A donor in a square quantum well in a strong magnetic field

A unit charge sits at the origin, and the electron is kept to 0 < z < 0.5 by hard walls, with no image forces. In effective atomic units the nonrelativistic electron has H = ½(p + A)² − 500 − 1/r, with A = 500(−y, x, 0), so B = 1000, and the lowest Landau level is at 0. In the 3D continuum, enclose E, the lowest level with L_z = 0.

Bounds, including those on constants and percentages, are rounded outwards (lower ones down, upper ones up), as are the least and greatest depths. Gaps and percentages come from the printed numbers.

Since 1/r ≤ 1/z, one-dimensional hydrogen gives E ≥ −1/2. Binding is measured from the empty well's lowest level, 2π² ≈ 19.739209.

The Landau level n costs 1000n. Let Vₙ(z) be the attraction's element between levels 0 and n. A unit charge at the origin has V₀ = √500·g, with ζ = √500·|z| and g = √π exp(ζ²) erfc ζ. That peaks at √(500π) ≤ 39.7, where (Vₙ/V₀)² = 1/4, 9/64 and 25/256 for n = 1, 2, 3, and falls as 1/|z| − 0.001/|z|³. On n ≥ 1, a computed matrix norm gives 1/r ≤ 1.61n√B, so the attraction and E use at most 1.61/√1000 + 19.740/1000 ≤ 0.071 of those levels' cost. Completing the square on them puts E between the lowest levels of the 1D wells V₀ and
  W = V₀ + Y/0.929,  Y = Σ Vₙχₙ over all n ≥ 1.
Freezing z gives χₙ = Vₙ/(1000n), and Schur's test allows the smoothed χₙ = (1000n + ½p_z²)⁻¹Vₙ, taken on the whole line. The table's Y is summed from unrounded Vₙ.
z | axial attraction | V₀ | V₁ | V₂ | frozen Y | smoothed Y
0 | ∞ | 39.6 | 19.8 | 15 | 0.69 | 0.35
0.01 | 100 | 31.3 | 12.2 | 7.8 | 0.20 | 0.16
0.02 | 50.0 | 25.5 | 7.86 | 4.2 | 0.075 | 0.076
0.04 | 25.0 | 18.2 | 3.61 | 1.4 | 0.014 | 0.019
0.08 | 12.5 | 11.1 | 1.06 | 0.23 | 0.0011 | 0.0018
0.2 | 5.00 | 4.88 | 0.109 | 0.0068 | 1.2e-5 | 1.4e-5

The nodes of u″ = −q²u, q² = 2(depth + ε), count the levels below ε. Take ε = 14.58 with the frozen W's greatest depth in each step, and ε = 15.39 with V₀'s least. Start from u(0) = 0, and carry q and u′/u unrounded.
z | greatest | q | final u′/u | least | q | final u′/u
0 to 0.04 | 40.4 | 10.5 | 23.5 | 18.1 | 8.18 | 24.1
0.04 to 0.06 | 18.2 | 8.10 | 15.1 | 13.8 | 7.64 | 15.4
0.06 to 0.08 | 13.9 | 7.55 | 10.7 | 11 | 7.26 | 11.0
0.08 to 0.1 | 11.2 | 7.18 | 7.93 | 9.18 | 7.01 | 8.17
0.1 to 0.12 | 9.22 | 6.90 | 6.01 | 7.83 | 6.81 | 6.21
0.12 to 0.14 | 7.86 | 6.70 | 4.56 | 6.81 | 6.66 | 4.73
0.14 to 0.16 | 6.84 | 6.55 | 3.38 | 6.02 | 6.54 | 3.53
0.16 to 0.18 | 6.05 | 6.42 | 2.39 | 5.38 | 6.45 | 2.52
0.18 to 0.2 | 5.4 | 6.32 | 1.52 | 4.86 | 6.36 | 1.62
0.2 to 0.23 | 4.89 | 6.24 | 0.318 | 4.26 | 6.27 | 0.407
0.23 to 0.26 | 4.28 | 6.14 | −0.818 | 3.78 | 6.19 | −0.747
0.26 to 0.29 | 3.8 | 6.06 | −1.98 | 3.4 | 6.13 | −1.93
0.29 to 0.33 | 3.42 | 6.00 | −3.75 | 3 | 6.06 | −3.73
0.33 to 0.37 | 3.01 | 5.93 | −6.13 | 2.68 | 6.01 | −6.13
0.37 to 0.5 | 2.7 | 5.88 | −11100 | 1.99 | 5.90 | 9250 (after a node)
With 0 and 1 nodes, 14.58 ≤ E ≤ 15.39.

With fine steps, and χ₁ to χ_N smoothed and used in the trial f(z)(|0⟩ + Σχₙ|n⟩):
N | lower | upper | gap/binding | seconds
0 | 15.02737 | 15.02809 | 0.015% | 0.08
1 | 15.02730 | 15.02801 | 0.015% | 0.08
Relative gaps use the electron's binding energy at the best upper bound, 4.711199. The adiabatic approximation, which keeps V₀ alone, has its level between 15.02772 and 15.02809. So the fine steps account for a gap of at most 0.0079%, and that approximation misses at most 0.016% of the binding. The binding energy is overstated 4.3 times by 1/r ≤ 1/z.

The adiabatic state has ⟨V₀⟩ ≈ 4.79, ⟨z⟩ ≈ 0.24 and √⟨z²⟩ ≈ 0.260 (uncertified), and rms distance from the axis √(2/1000) ≈ 0.0447.

Varying B:
B | lower | upper
1000 | 15.02730 | 15.02801
3000 | 14.87569 | 14.87615
7000 | 14.81487 | 14.81530
15000 | 14.78441 | 14.78483
30000 | 14.76856 | 14.76898